Ising model on the stuffed kagome lattice, with J₁, J₁′, J₂ and J₂′

The infinite stuffed kagome lattice consists of the integer points (x, y), of type A where x and y are both even and B elsewhere, with metric R² = x² + xy + y². Each site has a spin σ = ±1, and H = Σ J σᵢσⱼ, counting each pair once, with couplings labelled by symmetry class.

class | R² | example | pairs per site
1 | 1 | (0,0) to (1,0), A–B | 3/2
1′ | 1 | (1,0) to (0,1), B–B | 3/2
2 | 3 | (0,0) to (1,1), A–B | 3/2
2′ | 3 | (−1,0) to (0,1), B–B | 3/2

Bound the ground-state energy per site, E₀, for (J₁, J₁′, J₂, J₂′) = (5, 1, −2, 1), (−20, 6, 14, 9), (−10, 11, 1, 1), (4, −1, 2, 4) and (3, 1, −1, −1).

With spatial averages C = ⟨σᵢσⱼ⟩, the energy per site is E = (3/2)J₁C₁ + (3/2)J₁′C₁′ + (3/2)J₂C₂ + (3/2)J₂′C₂′. An inequality that holds in every state of a small cluster can be averaged over all the cluster's symmetry images. That makes it a linear constraint on these moments in any configuration, periodic or not. Below, a, b, c, … are the values on a cluster's sites, in order, and brackets give the classes of their pairs. Each step adds a constraint that the last optimum violates, and minimizes E again. The steps were picked from a wider search, with the final certificate known.

For (5, 1, −2, 1), E = (15/2)C₁ + (3/2)C₁′ − 3C₂ + (3/2)C₂′. Term by term, E ≥ −27/2 at the moments (C₁, C₁′, C₂, C₂′) = (−1, −1, 1, −1).
On the equilateral triangle a (2,0), b (0,1), c (1,2) [ab, ac in class 2; bc in 2′], ⟨(b+c−a)²⟩ = 3 − 4C₂ + 2C₂′ ≥ 1, as the sum is odd, so L₁ = 1 − 2C₂ + C₂′ ≥ 0. It was −2 at the last optimum; now linear programming gives E ≥ −21/2 at (−1, −1, 1, 1).
On the equilateral triangle a (0,0), b (1,0), c (0,1) [ab, ac in 1; bc in 1′], (a+b+c)² ≥ 1 gives L₂ = 1 + 2C₁ + C₁′ ≥ 0. It was −2; now E ≥ −15/2 at (−1, 1, 1, 1).
On (0,0), (1,0), (1,1) [ab in 1; bc in 1′; ac in 2], (a+b−c)² ≥ 1 gives L₃ = 1 + C₁ − C₁′ − C₂ ≥ 0. It was −2; now E ≥ −6 at (−2/3, 1/3, 0, −1).
On (−1,0), (0,0), (0,1) [ab, bc in 1; ac in 2′], (a+b+c)² ≥ 1 gives L₄ = 1 + 2C₁ + C₂′ ≥ 0. It was −4/3; now E ≥ −21/4 at (−1/2, 0, 1/2, 0).
The certificate is E + 21/4 = (15/16)L₁ + (21/8)L₂ + (9/8)L₃ + (9/16)L₄, in which no term is negative. From above, a search of periodic cells suggests σ = −1 only at (0,0), (1,1), (2,1), (1,2), (3,2), (2,3), (3,3), with periods (4,0), (0,4) (16-site 2×2 cell). Per cell 18 of 24, 12 of 24, 6 of 24 and 12 of 24 pairs are antiparallel, which matches the optimum, so E₀ = −21/4.
Relative to the ordering energy (a uniformly random configuration’s energy minus this one’s), 21/4, the gap went 157%, 100%, 43%, 14%, 0, and dropping one constraint reopens it to 24% (L₁), 100% (L₂), 43% (L₃) or 14% (L₄). For general couplings the multipliers are (6J₁′ + 6J₂′ − 3J₁ − 9J₂)/16 on L₁, (3J₁ + 6J₁′ − 3J₂ − 6J₂′)/8 on L₂, (3J₁ − 6J₁′ − 3J₂ − 6J₂′)/8 on L₃ and (3J₁ − 6J₁′ + 9J₂ + 18J₂′)/16 on L₄. Varying J₂′ alone, the proof holds for 1/2 ≤ J₂′ ≤ 5/2. Below 1/2 the structure is beaten by σ = +1 only where x − y ≡ 0 mod 3 (12-site √3×√3 cell), with moments (−1/3, −1/3, 1, 1). Above 5/2 it is beaten by σ = −1 only at (0,0), (0,1), (1,2), (0,3), with periods (2,0), (−2,4) (8-site cell), with moments (−1/3, −1/3, 1/3, −1/3).

For (−20, 6, 14, 9), E = −30C₁ + 9C₁′ + 21C₂ + (27/2)C₂′. With L₁ to L₄, E ≥ −147/2 at (1, −1, −1, −1).
On the sites of L₄, (a−b+c)² ≥ 1 gives L₅ = 1 − 2C₁ + C₂′ ≥ 0. It was −2; now E ≥ −93/2 at (1, −1, −1, 1).
On the sites of L₂, (b+c−a)² ≥ 1 gives L₆ = 1 − 2C₁ + C₁′ ≥ 0. It was −2; now E ≥ −87/2 at (0, −1, −1, −1).
On the sites of L₁, (a+b+c)² ≥ 1 gives L₇ = 1 + 2C₂ + C₂′ ≥ 0. It was −2; now E ≥ −57/2 at (1, 1, −1, 1).
On the sites of L₃, (a−b+c)² ≥ 1 gives L₈ = 1 − C₁ − C₁′ + C₂ ≥ 0. It was −2; now E ≥ −51/2 at (1/2, 0, −1/2, 0).
The certificate is E + 51/2 = (15/4)L₅ + (21/2)L₆ + (39/4)L₇ + (3/2)L₈. Take σ = −1 only at (0,0), (1,0), (3,0), (0,1), (3,1), (0,3), (1,3), with periods (4,0), (0,4) (16-site 2×2 cell). Per cell 6 of 24, 12 of 24, 18 of 24 and 12 of 24 pairs are antiparallel, which matches the optimum, so E₀ = −51/2.
Relative to the ordering energy, 51/2, the gap went 188%, 82%, 71%, 12%, 0, and dropping one constraint reopens it to 20% (L₅), 82% (L₆), 71% (L₇) or 12% (L₈). As C₂ = −1/2 − (3/8)L₅ + (1/4)L₆ + (3/8)L₇ + (1/4)L₈, any configuration within ε of E₀ has −1/2 − (1/10)ε ≤ C₂ ≤ −1/2 + (1/6)ε.

For (−10, 11, 1, 1), E = −15C₁ + (33/2)C₁′ + (3/2)C₂ + (3/2)C₂′. With L₁ to L₈, E ≥ −18 at (0, −1, 0, −1).
On (1,0), (0,1), (1,1) [all pairs in class 1′], (a+b+c)² ≥ 1 gives L₉ = 1 + 3C₁′ ≥ 0. It was −2; now E ≥ −23/2 at (1/3, −1/3, −1/3, −1/3).
The certificate is E + 23/2 = (3/4)L₅ + (27/4)L₆ + (3/4)L₇ + (13/4)L₉. Take σ = −1 only at (0,0), (1,0), (0,1), (0,3), with periods (2,0), (−2,4) (8-site cell). Per cell 4 of 12, 8 of 12, 8 of 12 and 8 of 12 pairs are antiparallel, which matches the optimum, so E₀ = −23/2.
Relative to the ordering energy, 23/2, the gap went 57%, 0, and dropping one constraint reopens it to 4.3% (L₅), 70% (L₆), 8.7% (L₇) or 57% (L₉). The simpler choice of σ = +1 only at (1,0), with periods (2,0), (0,2) (4-site cell) has moments (1/3, −1/3, 1/3, −1/3), so the certificate's nonzero term is L₇ = 4/3, and it lies (3/4)·(4/3) = 1 above the lower bound.

For (4, −1, 2, 4), E = 6C₁ − (3/2)C₁′ + 3C₂ + 6C₂′. With L₁ to L₉, E ≥ −15/2 at (0, 1, 0, −1).
On (1,0), (−1,1), (0,1) [ac, bc in 1′; ab in 2′], (a+b−c)² ≥ 1 gives L₁₀ = 1 − 2C₁′ + C₂′ ≥ 0. It was −2; now E ≥ −6 at (0, 0, 0, −1).
On (1,−1), (−1,0), (0,1) [all pairs in class 2′], (a+b+c)² ≥ 1 gives L₁₁ = 1 + 3C₂′ ≥ 0. It was −2; now E ≥ −11/2 at (−1/3, 1/3, −1/3, −1/3).
The certificate is E + 11/2 = 3L₄ + (3/2)L₇ + (3/4)L₁₀ + (1/4)L₁₁. Take σ = −1 only at (1,0), (0,1), (1,1), (1,2), with periods (2,0), (−2,4) (8-site cell). Per cell 8 of 12, 4 of 12, 8 of 12 and 8 of 12 pairs are antiparallel, which matches the optimum, so E₀ = −11/2.
Relative to the ordering energy, 11/2, the gap went 36%, 9.1%, 0, and dropping one constraint reopens it to 36% (L₄), 36% (L₇), 18% (L₁₀) or 9.1% (L₁₁). For general couplings the multipliers are 3J₁/4 on L₄, 3J₂/4 on L₇, −3J₁′/4 on L₁₀ and (J₁′ + 2J₂′ − J₁ − J₂)/4 on L₁₁. Varying J₂ alone, the proof holds for 0 ≤ J₂ ≤ 3. Below 0 the structure is beaten by σ = −1 only at (0,0), (1,2), (0,3), (1,3), with periods (2,0), (−2,4) (8-site cell), with moments (−1/3, 1/3, 1/3, −1/3). Above 3 it is beaten by σ = +1 on type A and σ = −1 on type B, with moments (−1, 1, −1, 1).

For (3, 1, −1, −1), E = (9/2)C₁ + (3/2)C₁′ − (3/2)C₂ − (3/2)C₂′. With L₁ to L₁₁, E ≥ −5 at (−1/3, −1/3, 1, 1).
The certificate is E + 5 = 2L₂ + (1/2)L₃ + (1 − C₂) + (3/2)(1 − C₂′). Take σ = +1 only where x − y ≡ 0 mod 3 (12-site √3×√3 cell). Per cell 12 of 18, 12 of 18, 0 of 18 and 0 of 18 pairs are antiparallel, which matches the optimum, so E₀ = −5.
Relative to the ordering energy, 5, dropping one constraint reopens the gap to 40% (L₂) or 20% (L₃). The simpler choice of σ = +1 on type A and σ = −1 on type B has moments (−1, 1, −1, 1), so the certificate's nonzero term is 1 − C₂ = 2, and it lies 2 above the lower bound.

The searches whose results were kept took 0.5 s.